A correlation in the three-level solid-on-solid model on the bilayer honeycomb lattice

The infinite bilayer honeycomb lattice has sites A, B, C and D in each cell (x,y). The bonds are A–B, A–C, A–C(−1,0), A–C(0,−1), B–D, B–D(−1,0), B–D(0,−1), C–D and their translates, where a bare letter means cell 0. Each site has a height h = 0 to 2, with steps gᵢⱼ = |hᵢ − hⱼ|, and eᵢ is 1 at either wall (h = 0 or 2) and 0 between them. The Boltzmann weight has a factor (1/2)^gᵢⱼ for each bond and (3/4)^eᵢ for each site. Bound ⟨gᵢⱼ⟩ on sites A and C, averaged over the lattice's symmetries, in any periodic Gibbs state.

Bounds are rounded outwards (lower ones down, upper ones up), and the gaps between them come from the printed numbers.

Averaging over lattice symmetries and reflecting the heights keeps a state Gibbs. In a Gibbs state any finite set of free sites has Boltzmann probabilities given its boundary (the Dobrushin–Lanford–Ruelle equations), but the boundary's distribution is unknown. So any quantity's average lies between its least and greatest conditional mean, and terms that average to zero by symmetry may be added to it first. The tables give these conditional means, with one boundary state for each distinct row of means, and in each ⟨X⟩ is the wanted average.

Let site 0 = A be free, with the boundary 1 = B, 2 = C, 3 = C(−1,0), 4 = C(0,−1). Take X = (g₀₂ + g₀₃ + g₀₄)/3, Y = e₀, V = (e₁ + e₂ + e₃ + e₄)/4 and W = (e₂ + e₃ + e₄)/3. By symmetry ⟨Y⟩ = ⟨V⟩ and ⟨Y⟩ = ⟨W⟩.
boundary | odds 0:1:2 | X | Y | V | W | X − (2/3)(Y − V) + (2/3)(Y − W) | X + (21/5)(Y − V) − (11/27)(Y − W)
0000 | 768:64:3 | 14/167 | 771/835 | 1 | 1 | 14/167 | −0.207
0001 | 192:64:3 | 335/777 | 195/259 | 3/4 | 2/3 | 0.487 | 0.408
0002 | 48:16:3 | 52/67 | 51/67 | 1 | 1 | 0.776 | −0.130
0011 | 48:64:3 | 172/345 | 51/115 | 1/2 | 1/3 | 0.610 | 0.216
0012 | 12:16:3 | 77/93 | 15/31 | 3/4 | 2/3 | 0.884 | −0.215
0022 | 3:4:3 | 1 | 3/5 | 1 | 1 | 1.000 | −0.517
0111 | 12:64:3 | 15/79 | 15/79 | 1/4 | 0 | 0.357 | −0.140
0112 | 3:16:3 | 17/33 | 3/11 | 1/2 | 1/3 | 0.626 | −0.415
0122 | 3:16:12 | 59/93 | 15/31 | 3/4 | 2/3 | 0.690 | −0.409
0222 | 3:16:48 | 22/67 | 51/67 | 1 | 1 | 0.328 | −0.577
1000 | 192:64:3 | 10/37 | 195/259 | 3/4 | 1 | 0.104 | 0.383
1001 | 48:64:3 | 191/345 | 51/115 | 1/2 | 2/3 | 0.443 | 0.407
1002 | 12:16:3 | 28/31 | 15/31 | 3/4 | 1 | 0.737 | −0.004
1011 | 12:64:3 | 100/237 | 15/79 | 1/4 | 1/3 | 0.366 | 0.228
1012 | 3:16:3 | 25/33 | 3/11 | 1/2 | 2/3 | 0.646 | −0.036
1111 | 3:64:3 | 3/35 | 3/35 | 0 | 0 | 0.086 | 647/1575
X − (2/3)(Y − V) + (2/3)(Y − W) is least at 0000, so ⟨X⟩ ≥ 14/167. X + (21/5)(Y − V) − (11/27)(Y − W) is greatest at 1111, so ⟨X⟩ ≤ 647/1575.

Let sites 0 = A and 1 = B be free, with the boundary 2 = C, 3 = C(−1,0), 4 = C(0,−1), 5 = D, 6 = D(−1,0), 7 = D(0,−1). Take X = (g₀₂ + g₀₃ + g₀₄ + g₁₅ + g₁₆ + g₁₇)/6, Y = (e₀ + e₁)/2 and V = (e₂ + e₃ + e₄ + e₅ + e₆ + e₇)/6. By symmetry ⟨Y⟩ = ⟨V⟩.
boundary | X | Y | V | X + (1/19)(Y − V) | X + 3(Y − V)
000000 | 0.1023 | 0.9067 | 1 | 0.0974 | −0.178
000001 | 0.2946 | 669/845 | 5/6 | 0.292 | 0.170
000002 | 0.4717 | 0.7953 | 1 | 0.461 | −0.142
000011 | 0.3442 | 0.6053 | 2/3 | 0.341 | 0.160
000012 | 0.5143 | 0.6275 | 5/6 | 0.503 | −0.103
000022 | 0.6089 | 0.6894 | 1 | 0.593 | −0.323
000111 | 0.20777 | 0.47056 | 1/2 | 0.206 | 0.119
000112 | 0.3757 | 0.5149 | 2/3 | 0.368 | −0.080
000122 | 0.4449 | 0.6254 | 5/6 | 0.434 | −0.179
000222 | 0.306 | 0.765 | 1 | 0.294 | −0.399
001001 | 0.4796 | 0.6350 | 2/3 | 0.478 | 0.3846
001002 | 0.658 | 426/665 | 5/6 | 0.648 | 0.080
001011 | 0.4923 | 0.4273 | 1/2 | 0.488 | 0.274
001012 | 0.663 | 195/427 | 2/3 | 0.652 | 0.033
001022 | 0.7510 | 0.5342 | 5/6 | 0.735 | −0.146
001111 | 0.341 | 0.304 | 1/3 | 0.339 | 0.253
001112 | 281/550 | 0.355 | 1/2 | 0.503 | 0.076
001122 | 0.5810 | 0.4776 | 2/3 | 0.571 | 0.014
002002 | 298/355 | 231/355 | 1 | 0.821 | −0.208
002011 | 0.6694 | 321/727 | 2/3 | 0.658 | −0.006
002012 | 0.842 | 393/817 | 5/6 | 0.823 | −0.215
002022 | 0.9210 | 0.5786 | 1 | 0.899 | −0.343
002111 | 0.5182 | 0.3267 | 1/2 | 0.509 | −0.002
002112 | 0.6899 | 0.3906 | 2/3 | 0.675 | −0.138
011011 | 0.4414 | 0.2454 | 1/3 | 0.437 | 0.178
011012 | 0.6121 | 0.2867 | 1/2 | 0.601 | −0.028
011111 | 0.2692 | 0.1583 | 1/6 | 0.269 | 0.244
011112 | 0.441 | 0.217 | 1/3 | 0.435 | 0.092
012012 | 631/807 | 93/269 | 2/3 | 0.765 | −0.181
012111 | 0.4412 | 165/797 | 1/3 | 0.435 | 0.062
111111 | 0.0957 | 0.0957 | 0 | 0.101 | 0.383
X + (1/19)(Y − V) is least at 000000, so ⟨X⟩ ≥ 0.0974. X + 3(Y − V) is greatest at 001001, so ⟨X⟩ ≤ 0.3846.

Using every such identity gives a linear program for the boundary states' probabilities. Each row below adds one set of free sites, which replaces any that it contains. Gaps are relative to |⟨gᵢⱼ⟩ − 8/9|, the distance from random states, which is 0.632 at the last row's midpoint.
region added | unknowns | ⟨gᵢⱼ⟩ ≥ | ⟨gᵢⱼ⟩ ≤ | gap | time
each single site | 16 | 0.084 | 0.409 | 51% | <0.01 s
C(−1,0), A | 116 | 0.210 | 0.301 | 14% | 0.01 s
A, B | 168 | 0.210 | 0.296 | 14% | 0.02 s
C(−1,0), A, B | 574 | 0.236 | 0.277 | 6.5% | 0.4 s
C(−1,0), D(−1,0), A, B | 481 | 0.236 | 0.277 | 6.5% | 0.4 s

In row 3, the range is [0.153, 1.400] from one region and its own symmetries alone, [0.157, 0.578] with identities between single sites and [0.210, 0.303] with those between pairs. With the weight (1/2)^(gᵢⱼ) changed to w^(gᵢⱼ), row 3 gives [0.005, 0.440] at w = 1/5, [0.043, 0.399] at w = 1/3, [0.468, 0.547] at w = 2/3 and [0.649, 0.691] at w = 4/5.